Choosing moments to bound the energy of a C₁₁H₁₁ anion with one square in the Hubbard model

The neutral parent is C₁₁H₁₁, with the SMILES [CH2]C=CC(=CC=C)C1=CC=C1. Its 11 carbons, numbered in that order, have one π orbital each, and the 11 bonds are 1–2–…–7, 8–9–10–11, 4–8 and 8–11. The Hamiltonian is H = −t Σ hᵢⱼ + U Σ nᵢ↑nᵢ↓, where hᵢⱼ = Σσ (c†ᵢσ cⱼσ + h.c.) hops along a bond. Here t = 1 and U = 4, so energies are in units of t.

E₀ is the lowest energy of this finite lattice model with 12 π electrons. Which of 11 families of constraints raise a lower bound on it most?

Bounds are rounded outwards (lower ones down, upper ones up), and in the table of candidates, shares between 1.5% and 2% are rounded down. Unless stated otherwise, gaps and percentages come from the printed numbers.

The Hückel levels are ±2.288, ±1.732, ±1.414, ±0.874 and 0 (three times), so 12 free electrons leave an open shell, with four in the three orbitals at 0, at a total of −12.62. With the interaction, the best determinant found, with Sᶻ = 1, gives E₀ ≤ −1.863, and a Lanczos vector of spin 0 over 213,444 determinants gives E₀ ≤ −3.157. Their difference, 1.294, serves as the correlation energy.

A ground state makes the matrix ⟨A†B⟩ positive semidefinite for A, B in any list of operators, and has ⟨A†(Σnᵢ − 12)⟩ = 0, so the least ⟨H⟩ under these conditions is a lower bound. The first list has 1, cᵢσ, nᵢ, nᵢ↑nᵢ↓, cᵢ↑cᵢ↓, the spins Sᵢ and their adjoints. Averaging over spin rotations and the four permutations of the atoms that preserve H leaves 206 unknown moments, and the bound is −8.618. No state has the optimal moments found. They make atom 2 empty, single and double with probabilities p₀ = 0.0000, p₁ = 0.9998 and p₂ = 0.0002, for which Cauchy–Schwarz limits √(⟨h₁₂⟩² + ⟨h₂₃⟩²) to √(8p₁)(√p₀ + √p₂) = 0.04, yet they have √(1.571² + 1.169²) = 1.96.

At atom 4 the equations of motion are
  [c₄↑, H] = −c₃↑ − c₅↑ − c₈↑ + 4n₄↓c₄↑,
  [n₄↓c₄↑, H] = 4n₄↓c₄↑ − (n₄↓c₃↑ − S⁻₄c₃↓ + c†₃↓c₄↑c₄↓) − (n₄↓c₅↑ − S⁻₄c₅↓ + c†₅↓c₄↑c₄↓) − (n₄↓c₈↑ − S⁻₄c₈↓ + c†₈↓c₄↑c₄↓).
They suggest some of these 11 candidates, each taken together with adjoints, spin-rotated images and i ↔ j:
- Hubbard operators: nᵢ↓cᵢ↑ on the 11 atoms
- bond hops: c†ᵢσ cⱼσ′ on the 11 bonds
- bond pairs: cᵢσ cⱼσ′ on the 11 bonds
- spin-dressed electrons: Sᶻᵢcⱼ↑ + S⁻ᵢcⱼ↓ on the 11 bonds
- charge-dressed electrons: nᵢcⱼ↑ on the 11 bonds
- pair-dressed holes: c†ⱼ↓cᵢ↑cᵢ↓ on the 11 bonds
- exchange operators: Sᵢ·Sⱼ on the 11 bonds
- assisted hops: Σσ (nᵢ,−σ − ½)c†ᵢσ cⱼσ on the 11 bonds
- distant spin dressings: Sᶻᵢcₖ↑ + S⁻ᵢcₖ↓ on the 11 pairs i, k two bonds apart
- distant pairs: cᵢσ cₖσ′ on the 11 pairs i, k two bonds apart
- two-site density matrices: ρ ⪰ 0 on the 11 bonds

Each round tries every candidate left. The table gives the share of the remaining gap that it closes, and the best is kept. A row ends when its family is kept. Nothing tried in round 6 reaches 2%, so we stop there. Figures for sets whose bounds aren't printed use unrounded values.

candidate | round 1 | round 2 | round 3 | round 4 | round 5 | round 6
Hubbard operators | 75%
bond hops | 64% | 4% | 11% | 1% | 0.2% | 0.4%
bond pairs | 34% | 0% | 0% | 0% | 0% | 0.4%
spin-dressed electrons | 0% | 51%
charge-dressed electrons | 41% | 12% | 11% | 22%
pair-dressed holes | 41% | 3% | 10% | 9% | 22%
exchange operators | 0% | 0% | 0.1% | 0.1% | 0% | 0%
assisted hops | 40% | 1% | 1% | 1.7% | 1% | 0.3%
distant spin dressings | 0% | 46% | 47%
distant pairs | 0% | 0% | 13% | 0% | 0% | 0%
two-site density matrices | 36% | 4% | 2% | 3% | 1% | <0.1%

round | added | moments | largest block | seconds for the kept set | E₀ ≥ | gap/correlation energy
1 | Hubbard operators | 286 | 14 | 0.1 | −4.512 | 105%
2 | spin-dressed electrons | 536 | 26 | 0.3 | −3.825 | 52%
3 | distant spin dressings | 921 | 38 | 1.3 | −3.514 | 28%
4 | charge-dressed electrons | 1406 | 50 | 3.9 | −3.436 | 22%
5 | pair-dressed holes | 2008 | 62 | 7.2 | −3.376 | 17%

The spin-dressed electrons work together with the Hubbard operators: they raise the bound by under 0.001 in round 1, but by 0.687 in round 2. Once the Hubbard operators are in, the gain from bond hops falls from 3.512 to 0.052. Leaving one family out of the final set multiplies its gap by 5.4 (Hubbard operators), 2.5 (spin-dressed electrons), 2.1 (distant spin dressings), 1.48 (charge-dressed electrons) and 1.27 (pair-dressed holes).

Here are some uncertified moments of the optima found, beside the symmetry-averaged trial state's. Spin correlations are left out where the energy needn't fix them yet.

moment | round 1 | round 2 | round 5 | trial state
⟨n₁⟩ | 1.051 | 1.054 | 1.071 | 1.093
⟨n₂⟩ | 1.088 | 1.079 | 1.078 | 1.092
⟨n₃⟩ | 1.092 | 1.109 | 1.135 | 1.188
⟨n₄⟩ | 1.101 | 1.117 | 1.148 | 1.155
⟨n₈⟩ | 1.123 | 1.121 | 1.108 | 1.056
⟨n₉⟩ | 1.102 | 1.091 | 1.060 | 1.014
⟨n₁₀⟩ | 1.109 | 1.098 | 1.056 | 1.015
⟨n₁↑n₁↓⟩ | 0.094 | 0.104 | 0.122 | 0.144
⟨n₂↑n₂↓⟩ | 0.167 | 0.160 | 0.162 | 0.178
⟨n₃↑n₃↓⟩ | 0.145 | 0.170 | 0.199 | 0.250
⟨n₄↑n₄↓⟩ | 0.178 | 0.202 | 0.236 | 0.248
⟨n₈↑n₈↓⟩ | 0.176 | 0.186 | 0.183 | 0.141
⟨n₉↑n₉↓⟩ | 0.140 | 0.141 | 0.121 | 0.084
⟨n₁₀↑n₁₀↓⟩ | 0.157 | 0.151 | 0.119 | 0.085
⟨h₁₂⟩ | 1.239 | 1.193 | 1.174 | 1.231
⟨h₂₃⟩ | 1.041 | 1.016 | 0.970 | 0.940
⟨h₃₄⟩ | 0.951 | 0.946 | 0.972 | 1.013
⟨h₄₈⟩ | 0.865 | 0.873 | 0.854 | 0.713
⟨h₈₉⟩ | 0.831 | 0.791 | 0.780 | 0.781
⟨h₉,₁₀⟩ | 0.973 | 0.906 | 0.857 | 0.828
⟨S₁·S₂⟩ | – | −0.434 | −0.412 | −0.428
⟨S₂·S₃⟩ | – | −0.292 | −0.242 | −0.198
⟨S₃·S₄⟩ | – | −0.250 | −0.190 | −0.197
⟨S₄·S₈⟩ | – | −0.218 | −0.145 | −0.105
⟨S₈·S₉⟩ | – | −0.261 | −0.264 | −0.338
⟨S₉·S₁₀⟩ | – | −0.335 | −0.344 | −0.399

With the multipliers checked in interval arithmetic, the families kept give −3.376 ≤ E₀ ≤ −3.157. For other values of U, here is the bracket with the first list and Hubbard operators, and the share of it that one more family closes.

U | 1 | 2 | 8 | 16
E₀ ≤ | −9.713 | −7.215 | 2.870 | 12.267
E₀ ≥ | −10.192 | −8.067 | 1.121 | 10.358
bond hops | 2% | 4% | 1% | 1%
bond pairs | 0% | 0% | 0% | 0%
spin-dressed electrons | 58% | 54% | 51% | 53%
charge-dressed electrons | 7% | 9% | 20% | 35%
pair-dressed holes | 6% | 4% | 2% | 1%
exchange operators | 0% | 0% | 0% | 0%
assisted hops | 0% | 0% | 16% | 46%
distant spin dressings | 59% | 56% | 37% | 32%
distant pairs | 0% | 0% | 0% | 0%
two-site density matrices | 0.1% | 0.4% | 25% | 52%